Replacing the long-range repulsion in an eight-dot piece of the triangular lattice by a short-range lower bound

The dots, with one orbital each, lie on a triangular grid:

 1   2       3
   4   5   6   7
             8

The 11 nearest-neighbour bonds are 1–2, 4–5–6–7–8, 1–4, 2–4, 2–5, 3–6, 3–7 and 6–8. The Hamiltonian is H = −t Σ hᵢⱼ + U Σ nᵢ↑nᵢ↓ + Σ Vᵢⱼnᵢnⱼ, where hᵢⱼ = Σσ (c†ᵢσ cⱼσ + h.c.) hops along a bond. Here t = 1 and U = 6, so energies are in units of t. The last sum has each pair of dots once. At r spacings apart, Vᵢⱼ is 2/r rounded to 0.01.

E₀ is the lowest energy of this finite extended Hubbard model with eight electrons. How much of the repulsion can a short-range model keep, while staying below it as an operator?

Bounds are rounded outwards (lower ones down, upper ones up), and the uniform repulsion W is rounded down. Errors come from the printed numbers.

Up to one-body terms the repulsion is ½Σᵢⱼ Vᵢⱼnᵢnⱼ, with Vᵢᵢ = U. Its rows are:
dot 1: 6.00, 2.00, 0.67, 2.00, 1.15, 0.76, 0.55, 0.58
dot 2: 2.00, 6.00, 1.00, 2.00, 2.00, 1.15, 0.76, 0.76
dot 3: 0.67, 1.00, 6.00, 0.76, 1.15, 2.00, 2.00, 1.15
dot 4: 2.00, 2.00, 0.76, 6.00, 2.00, 1.00, 0.67, 0.76
dot 5: 1.15, 2.00, 1.15, 2.00, 6.00, 2.00, 1.00, 1.15
dot 6: 0.76, 1.15, 2.00, 1.00, 2.00, 6.00, 2.00, 2.00
dot 7: 0.55, 0.76, 2.00, 0.67, 1.00, 2.00, 6.00, 2.00
dot 8: 0.58, 0.76, 1.15, 0.76, 1.15, 2.00, 2.00, 6.00

Put xᵢ = nᵢ − ρᵢ, with ρ = (1.32, 0.74, 1.23, 0.88, 0.98, 0.61, 0.95, 1.29) rounded from the density of H's numerical ground state, so that Σxᵢ = 0; all eigenvalues below are on such neutral vectors. If V − W is positive semidefinite on them, dropping ½x·(V − W)x can only lower the energy. This is Onsager's argument, and it leaves the repulsion W and a one-body potential. The simpler model's ground state, tried in the full H, also gives an upper bound. A uniform on-site W can be as large as V's least eigenvalue, 3.307, whose charge pattern is (0.25, −0.29, 0.19, −0.34, 0.59, −0.58, 0.02, 0.16). With W = 3.3, the dropped term's mean in H's numerical ground state is spread over V's eigenvectors as follows.

eigenvalue v | ⟨x²⟩ along it | ½(v − 3.3)⟨x²⟩
3.307 | 0.3808 | 0.001
3.607 | 0.3755 | 0.058
3.870 | 0.4104 | 0.117
3.992 | 0.3849 | 0.133
4.859 | 0.2695 | 0.210
4.975 | 0.2520 | 0.211
8.136 | 0.0451 | 0.109

A small semidefinite program then chooses, for each of two ranges, a W that is positive semidefinite on neutral vectors and makes that mean nearly least, and V − W ⪰ 0 is checked exactly after rounding. The table has each entry where some W isn't 0.

dot or pair | V | W on-site | W up to one bond
1 | 6.00 | 3.36 | 5.15
2 | 6.00 | 3.97 | 4.20
3 | 6.00 | 3.10 | 4.80
4 | 6.00 | 3.93 | 4.72
5 | 6.00 | 2.41 | 4.35
6 | 6.00 | 3.51 | 4.78
7 | 6.00 | 3.91 | 5.20
8 | 6.00 | 3.36 | 4.59
1–2 | 2.00 | 0 | 0.79
1–4 | 2.00 | 0 | 1.02
2–4 | 2.00 | 0 | 0.57
2–5 | 2.00 | 0 | 0.41
3–6 | 2.00 | 0 | 0.88
3–7 | 2.00 | 0 | 1.08
4–5 | 2.00 | 0 | 0.58
5–6 | 2.00 | 0 | 0.67
6–7 | 2.00 | 0 | 1.09
6–8 | 2.00 | 0 | 0.83
7–8 | 2.00 | 0 | 0.97

Each interacting model's energy is certified by Cholesky factorization in every spin sector, in about 3.2 s. The best determinant found, which breaks spin symmetry with |n↑ − n↓| up to 0.81, gives 32.758, which is 0.892 above the last row's upper bound. Errors are measured from that bound, as shares of this correlation energy.

W | largest eigenvalue of V − W | dropped term's mean in H's state | Σ⟨nᵢ↑nᵢ↓⟩ in the simpler model | E₀ ≥ | E₀ ≤ | lower bound's error
none (Hartree) | 8.14 | 4.334 | 2.15 | 25.884 | 34.040 | 671%
uniform on-site | 4.84 | 0.839 | 1.51 | 30.915 | 31.998 | 107%
on-site | 4.56 | 0.627 | 1.49 | 31.113 | 32.022 | 84%
up to one bond | 1.45 | 0.117 | 1.32 | 31.745 | 31.869 | 14%
all of V | 0.00 | 0.000 | 1.30 | 31.865 | 31.866 | –

Cutting V off in the fluctuations x, while keeping the one-body potential, isn't safe. Taking U alone or U and the bonds' Vᵢⱼ as W leaves least eigenvalues of −2.69 and −2.76 in V − W, and gives energies of about 33.588 and 31.923, both above E₀.